Bottom of the lowest band, from local energies, in a square lattice with plane group p4gm

A particle in the infinite continuum has H = −∇² + V, where

V = −8 C₁ + 5 C₂
C₁ = sin 2x sin y − sin x sin 2y
C₂ = sin 3x sin 2y − sin 2x sin 3y

Lengths are in units of a/2π and energies of (2πħ/a)²/2m, for a square of side a. Reciprocal vectors G = (h, j) have integer entries, and |G|² = h² + j². Bound the least energy E₀, which is measured from V's mean.

Bounds are rounded outwards (lower ones down, upper ones up). Percentages come from the printed numbers.

Term by term V ≥ −(8×2 + 5×2) = −26, and subdividing the cell proves V ≥ v = −18.8. To improve on E₀ ≥ −18.8, write H = (∇ + ∇S)†·(∇ + ∇S) + ε, with S real and periodic. Here ε = V + ∇²S − |∇S|² is the local energy of exp(−S). The first term is nonnegative and annihilates exp(−S), so min ε ≤ E₀ ≤ max ε (Barta).

Build S from C₁ and C₂. Each symmetrized wave C below has −∇²C = tC, so its coefficient in ∇Cᵢ·∇Cⱼ is that in CᵢCⱼ times (tᵢ + tⱼ − t)/2.

wave | t | size at most
C₁ | 5 | 2
C₂ | 13 | 2
C₃ = cos x cos y | 2 | 1
C₄ = cos 2x + cos 2y | 4 | 2
C₅ = cos 3x cos y + cos x cos 3y | 10 | 2
C₆ = cos 4x + cos 4y | 16 | 2
C₇ = cos 3x cos 3y | 18 | 1
C₈ = cos 4x cos 2y + cos 2x cos 4y | 20 | 2
C₉ = cos 5x cos y + cos x cos 5y | 26 | 2
C₁₀ = cos 4x cos 4y | 32 | 1
C₁₁ = cos 5x cos 3y + cos 3x cos 5y | 34 | 2
C₁₂ = cos 6x + cos 6y | 36 | 2
C₁₃ = cos 5x cos 5y | 50 | 1
C₁₄ = cos 6x cos 4y + cos 4x cos 6y | 52 | 2

C₁² = 1/2 − (1/2) C₃ − (1/4) C₄ + (1/2) C₅ − (1/4) C₆ − (1/2) C₇ + (1/4) C₈, so |∇C₁|² = 5/2 − 2 C₃ − (3/4) C₄ + (3/4) C₆ + 2 C₇ − (5/4) C₈
C₁C₂ = (1/2) C₃ − (1/4) C₄ − (1/4) C₅ + (1/4) C₆ + (1/4) C₈ − (1/4) C₉ − (1/2) C₁₀ + (1/4) C₁₁, so ∇C₁·∇C₂ = 4 C₃ − (7/4) C₄ − C₅ + (1/4) C₆ − (1/4) C₈ + C₉ + (7/2) C₁₀ − 2 C₁₁
C₂² = 1/2 − (1/2) C₃ − (1/4) C₆ + (1/2) C₉ − (1/4) C₁₂ − (1/2) C₁₃ + (1/4) C₁₄, so |∇C₂|² = 13/2 − 6 C₃ − (5/4) C₆ + (5/4) C₁₂ + 6 C₁₃ − (13/4) C₁₄

For S = s₁C₁ + s₂C₂, ε has mean −2.5 s₁² − 6.5 s₂², and its terms include C₁ times −8 − 5 s₁ and C₂ times 5 − 13 s₂.

The coefficients −1.6 and 5/13 would make ∇²S cancel V. Tuned for a term-by-term estimate, S = 0.38 C₂ gives
ε = −0.9386 − 8 C₁ + 0.06 C₂ + 0.8664 C₃ + 0.1805 C₆ − 0.1805 C₁₂ − 0.8664 C₁₃ + 0.4693 C₁₄.
The waves add up to at most 19.514 in size, so E₀ ≥ −20.46, which is no better than v.

Tuned for the true minimum, S = −0.61 C₁ + 0.28 C₂ gives
ε = −1.43985 − 4.95 C₁ + 1.36 C₂ + 2.581 C₃ − 0.318725 C₄ − 0.3416 C₅ − 0.095675 C₆ − 0.7442 C₇ + 0.379725 C₈ + 0.3416 C₉ + 1.1956 C₁₀ − 0.6832 C₁₁ − 0.098 C₁₂ − 0.4704 C₁₃ + 0.2548 C₁₄.
Subdivision proves −9.66 ≤ ε ≤ 8.9 everywhere.

Since min ε is concave in S, it can be maximized numerically, and then proved by subdivision. The listed waves join S in order of their terms' sizes in the last ε above. The shortfall is measured from the upper end of −7.6798 ≤ E₀ ≤ −7.6797, which Ritz's method and a Schur complement give in 452 fully symmetric functions (the ground state is positive, so it has that symmetry).

waves in S | rounded coefficients of C₁, C₂ | E₀ ≥ | relative shortfall | time
C₁ and C₂ | −0.61, 0.27 | −9.66 | 26% | 33 ms
+ C₃, C₁₁ | −0.70, 0.25 | −9.30 | 21% | 31 ms
+ C₇, C₈, C₁₀ | −1.2, 0.11 | −8.36 | 8.9% | 72 ms
+ C₄, C₅, C₆, C₉, C₁₂, C₁₃, C₁₄ | −1.1, 0.19 | −7.97 | 3.8% | 0.3 s
+ 14 more from the previous row's ε | −1.3, 0.10 | −7.759 | 1.0% | 3.8 s

Second-order perturbation theory gives −8²×(1/2)/5 − 5²×(1/2)/13 ≈ −7.362, which is provably too high, by about 4.1% of |E₀|.

Scale V by λ, and compare the first row's bound and relative shortfall with those of the Schur complement on the 7 functions of least t, which lowers λV among the rest to a floor proved afresh for each λ. Barta's bounds use the unrounded coefficients.

λ | E₀ at most | floor of λV | rounded coefficients in S | Barta | Schur
0.25 | −0.5191 | −4.68 | −0.27, 0.096 | −1.271 (145%) | −0.5249 (1.1%)
1 | −7.6797 | −18.8 | −0.61, 0.27 | −9.66 (26%) | −9.94 (29%)
4 | −51.0 | −74.9 | −1.2, 0.65 | −53.8 (5.5%) | −76.2 (49%)
16 | −250.1 | −300 | −2.5, 1.4 | −253.8 (1.5%) | −355 (42%)

Barta's bound is the higher only at λ = 1, 4 and 16.